Certified bond orders and charges of a C₉H₇ cation with two pentagons in the Hubbard model

The neutral parent is C₉H₇, with the SMILES [CH2]C1=CC2=CC=CC2=C1. Its nine carbons, numbered in that order, have one π orbital each, and the 10 bonds are 1–2–…–9, 2–9 and 4–8. The Hamiltonian is H = −t Σ hᵢⱼ + U Σ nᵢ↑nᵢ↓, where hᵢⱼ = Σσ (c†ᵢσ cⱼσ + h.c.) hops along a bond. Here t = 1 and U = 2, so energies are in units of t.

Consider the lowest state of this finite lattice model with eight π electrons and total spin S = Sᶻ = 0, or the equal mixture if there are several. We bound its expectation values of 12 local operators X, such as h₁₂, n₄, n₁↑n₁↓ and S₁·S₂. A bond's order is ⟨hᵢⱼ⟩/2.

Bounds are rounded outwards (lower ones down, upper ones up, after a tiny safety margin that can shift even round values). Ratios and percentages come from the printed numbers.

The Hückel levels are −2.382, −1.601, −1, −0.740, 0, 0.236, 1.545, 1.942 and 2, so eight free electrons close a shell below a gap of 0.740. Atom by atom, the frontier orbitals are (0.44, 0.32, −0.10, −0.39, 0.20, 0.54, 0.20, −0.39, −0.10) at −0.740 and (0, 0, 0.50, 0, −0.50, 0, 0.50, 0, −0.50) at 0. A Lanczos vector of spin 0 over 15,876 determinants shows that the lowest singlet has ⟨H⟩ ≤ −8.4300, against −7.8204 for the best determinant found, a correlation energy of 0.6096. So that singlet's ⟨X⟩ lies between the least and greatest values over all moments that obey its ceiling on ⟨H⟩, make ⟨A†B⟩ a positive semidefinite matrix, and have ⟨A†Z⟩ = 0 for Z = Σnᵢ − 8 and the total Sᶻ and S⁺. They are also invariant under spin rotations and the symmetry (3↔9, 4↔8, 5↔7). A and B run over 1, cᵢσ, nᵢ, nᵢ↑nᵢ↓, cᵢ↑cᵢ↓ and the spins Sᵢ and the families below, together with adjoints, spin-rotated images and i ↔ j.

level | added | moments | ⟨H⟩ ≥ | room under the ceiling | room/correlation energy | seconds for all X
1 | nᵢ↓cᵢ↑ on the 9 atoms | 216 | −8.9265 | 0.4965 | 81% | 1.3
2 | Sᶻᵢcⱼ↑ + S⁻ᵢcⱼ↓ on the 10 bonds | 446 | −8.6608 | 0.2308 | 38% | 3.4
3 | Sᶻᵢcₖ↑ + S⁻ᵢcₖ↓ on the 14 pairs i, k two bonds apart; nᵢcⱼ↑ on the 10 bonds; c†ᵢσ cⱼσ′ and cᵢσ cⱼσ′ on the 10 bonds | 1685 | −8.5414 | 0.1114 | 18% | 84
4 | stationarity conditions, ⟨[H, A†B]⟩ = 0, true of any eigenstate, for A and B of the form cᵢ↑ or nᵢ↓cᵢ↑ | 1730 | −8.5401 | 0.1101 | 18% | 91

Each end of each interval on ⟨X⟩ has its own verified certificate.

X | free electrons | level 1 | level 2 | level 3 | level 4 | symmetry-averaged trial state
h₁₂ | 1.503 | [0.36, 1.89] | [0.78, 1.79] | [1.001, 1.703] | [1.122, 1.566] | 1.440
h₂₃ | 0.911 | [0.31, 1.30] | [0.50, 1.19] | [0.597, 1.089] | [0.724, 0.991] | 0.840
h₃₄ | 1.297 | [0.53, 1.67] | [0.83, 1.55] | [0.985, 1.477] | [1.074, 1.377] | 1.281
h₄₅ | 1.044 | [0.35, 1.55] | [0.58, 1.39] | [0.712, 1.249] | [0.809, 1.146] | 0.969
h₄₈ | 0.835 | [−0.19, 1.50] | [0.14, 1.29] | [0.359, 1.134] | [0.516, 0.968] | 0.749
h₁₂ − h₄₈ | 0.668 | [−0.61, 1.71] | [−0.13, 1.37] | [0.117, 1.149] | [0.327, 0.918] | 0.691
n₃ | 0.717 | [0.48, 1.20] | [0.58, 1.08] | [0.646, 0.993] | [0.739, 0.901] | 0.811
n₄ | 1.084 | [0.60, 1.25] | [0.72, 1.17] | [0.803, 1.111] | [0.886, 1.021] | 0.966
n₁↑n₁↓ | 0.107 | [−0.01, 0.39] | [0.00, 0.28] | [0.008, 0.213] | [0.041, 0.140] | 0.087
n₄↑n₄↓ | 0.294 | [0.00, 0.36] | [0.05, 0.30] | [0.086, 0.261] | [0.123, 0.217] | 0.178
S₁·S₂ | −0.212 | [−0.69, 0.69] | [−0.53, −0.06] | [−0.468, −0.149] | [−0.390, −0.202] | −0.329
S₄·S₈ | −0.065 | [−0.65, 0.65] | [−0.34, 0.11] | [−0.227, 0.043] | [−0.211, 0.033] | −0.066

Level 3 proves that bond 1–2 has a higher order than 4–8 and that atom 3 has a positive π charge. No level proves that the interaction lowers ⟨n₁↑n₁↓⟩, that the interaction lowers ⟨S₁·S₂⟩ or that atom 4 has a positive π charge, as in the trial state. Subtracting level 4's intervals of h₁₂ and h₄₈ would give [0.154, 1.050], 1.52 times as wide as bounding the difference itself. Stationarity narrows the intervals by 10% for S₄·S₈ up to 56% for n₄.

A worse trial state raises the ceiling. At level 3 the interval for h₄₈ then grows like this:

ceiling raised by | room | interval | width/√room
0 | 0.1114 | [0.359, 1.134] | 2.3
0.1 | 0.2114 | [0.201, 1.266] | 2.3
0.3 | 0.4114 | [−0.031, 1.443] | 2.3
2 | 2.1114 | [−1.093, 1.966] | 2.1

From the first row to the third, the width goes as the room to the power 0.49, near the ½ expected if the least energy at fixed ⟨X⟩ is quadratic in ⟨X⟩.